9 to 105 fermions held together by a power-law potential

N identical fermions move in the three-dimensional continuum at zero total momentum, with H = Σpᵢ²/2m + Σv(rᵢⱼ) over all pairs and v(r) = r^(5/2). Units are ħ = m = 1. They have three spin states. Bound the bottom E of the spectrum when these hold 3 + 3 + 3, 4 + 4 + 3, 9 + 9 + 8 or 35 + 35 + 35 particles.

Bounds are rounded outwards (lower ones down, upper ones up), with each boson energy in the summary rounded up. Gaps come from the printed numbers.

Pairs. At zero total momentum H is the sum over pairs of ap² + v with a = 2/N (Hall–Post), so an even pair is above that operator's lowest even level, and an odd pair above its lowest odd one. Even pairs outnumber odd ones by at most Σ(column − row) over the Young diagram whose columns are the spin populations.
Stars. H is also half the sum, over each choice of a central particle, of the others moving independently around it in ap² + v with a = 1/(N − 1) (Lévy-Leblond). They must fill its levels by Pauli's rule. Let Fₙ be the sum of the lowest n states; labels such as 1p count the levels within a partial wave. A spin state with n particles then contributes [(N − n)Fₙ + nFₙ₋₁]/2.
Upper bounds come from determinants of oscillator orbitals, the lowest being exp(−r²/2s), filled in the order x, y, z, xx, xy, xz, yy, …. With Q quanta, their internal kinetic energy is (Q + (3/2)(N − 1))/2s, and their potential energy is a sum of Talmi integrals Iₖ, the means of v in the densities r²ᵏ exp(−r²/2s). As v is convex in r², any tangent α + λr² lies below it, and that solvable problem bounds E from the same side (envelope theory).

N = 3 + 3 + 3. At a = 2/9 the even and odd levels are at least 1.405 and 2.445. The diagram gives 0, so at least 18 of the 36 pairs are odd, and E ≥ 18 × 1.405 + 18 × 2.445 ≥ 69.30. At a = 1/8 the lowest states are at or above 1.021 (1s) and 1.776 (1p ×3), so E ≥ 9 F₃ + 4.5 F₂ = 9 × 4.573 + 4.5 × 2.797 ≥ 53.74. The determinant has Q = 6 and ⟨H⟩ = 9/s + 15I₀ + 15I₁ + 6I₂. At s = 0.205, I₀, I₁, … ≈ 0.595413, 1.09159, 1.63738, so ⟨H⟩ ≈ 43.902 + 35.129 and E ≤ 79.04. The tangent at r = 0.978 has α ≈ −0.23648 and λ ≈ 1.2362, so E ≥ 36α + 18√(18λ) ≥ 76.39.

N = 4 + 4 + 3. At a = 2/11 the even and odd levels are at least 1.257 and 2.187. The diagram gives −5, so at least 30 of the 55 pairs are odd, and E ≥ 25 × 1.257 + 30 × 2.187 ≥ 97.0. At a = 1/10 the lowest states are at or above 0.902 (1s) and 1.569 (1p ×3), so E ≥ 7 F₄ + 8 F₃ + 1.5 F₂ = 7 × 5.609 + 8 × 4.040 + 1.5 × 2.471 ≥ 75.2. The determinant has Q = 8 and ⟨H⟩ = 11.5/s + (79/4)I₀ + (53/2)I₁ + (35/4)I₂. At s = 0.187, I₀, I₁, … ≈ 0.53080, 0.97313, 1.4597, so ⟨H⟩ ≈ 61.50 + 49.04 and E ≤ 110.6. The tangent at r = 0.944 has α ≈ −0.2165 and λ ≈ 1.214, so E ≥ 55α + 23√(22λ) ≥ 106.9.

N = 9 + 9 + 8. At a = 1/13 the even and odd levels are at least 0.779 and 1.356. The diagram gives −75, so at least 200 of the 325 pairs are odd, and E ≥ 125 × 0.779 + 200 × 1.356 ≥ 368.5. At a = 1/25 the lowest states are at or above 0.542 (1s), 0.943 (1p ×3) and 1.361 (1d ×5), so E ≥ 17 F₉ + 18 F₈ + 4 F₇ = 17 × 10.176 + 18 × 8.815 + 4 × 7.454 ≥ 361.4. The determinant has Q = 37 and ⟨H⟩ = 37.25/s + (145/2)I₀ + (297/2)I₁ + 8I₂ + (135/2)I₃ + (57/2)I₄. At s = 0.124, I₀, I₁, … ≈ 0.31762, 0.58230, 0.87344, 1.1854, 1.5147, so ⟨H⟩ ≈ 300.4 + 239.7 and E ≤ 540.1. The tangent at r = 0.874 has α ≈ −0.17853 and λ ≈ 1.1686, so E ≥ 325α + 74.5√(52λ) ≥ 522.7.

N = 35 + 35 + 35. At a = 2/105 the even and odd levels are at least 0.3590 and 0.6245. The diagram gives −1680, so at least 3570 of the 5460 pairs are odd, and E ≥ 1890 × 0.3590 + 3570 × 0.6245 ≥ 2907. At a = 1/104 the lowest states are at or above 0.2456 (1s), 0.4271 (1p ×3), 0.6167 (1d ×5), 0.6297 (2s), 0.8123 (1f ×7), 0.8286 (2p ×3), 1.0127 (1g ×9), 1.0310 (2d ×5) and 1.0404 (3s), so E ≥ 105 F₃₅ + 52.5 F₃₄ = 105 × 28.7217 + 52.5 × 27.6813 ≥ 4469. The determinant has Q = 315 and ⟨H⟩ ≈ 235.5/s + 92278 s^(5/4). At s = 0.0637, ⟨H⟩ ≈ 3697.0 + 2953.1 and E ≤ 6651. The tangent at r = 0.773 has α ≈ −0.1313 and λ ≈ 1.099, so E ≥ 5460α + 471√(210λ) ≥ 6438.

Summary. The first bound puts every pair in the even level. The gap is between the best lower bound and the upper one, relative to the trial state's kinetic energy.
N | no Pauli rule | parity | stars | envelope | upper bound | gap
3 + 3 + 3 | 50.58 | 69.30 | 53.74 | 76.39 | 79.04 | 6.0% (envelope)
4 + 4 + 3 | 69.1 | 97.0 | 75.2 | 106.9 | 110.6 | 6.0% (envelope)
9 + 9 + 8 | 253.1 | 368.5 | 361.4 | 522.7 | 540.1 | 5.8% (envelope)
35 + 35 + 35 | 1960 | 2907 | 4469 | 6438 | 6651 | 5.8% (envelope)
Subtracting the energy of a Gaussian state of as many bosons proves that antisymmetry costs at least 76.39 − 50.66 = 25.73 for N = 9, 106.9 − 69.3 = 37.6 for N = 11, 522.7 − 253.7 = 269.0 for N = 26 and 6438 − 1963 = 4475 for N = 105.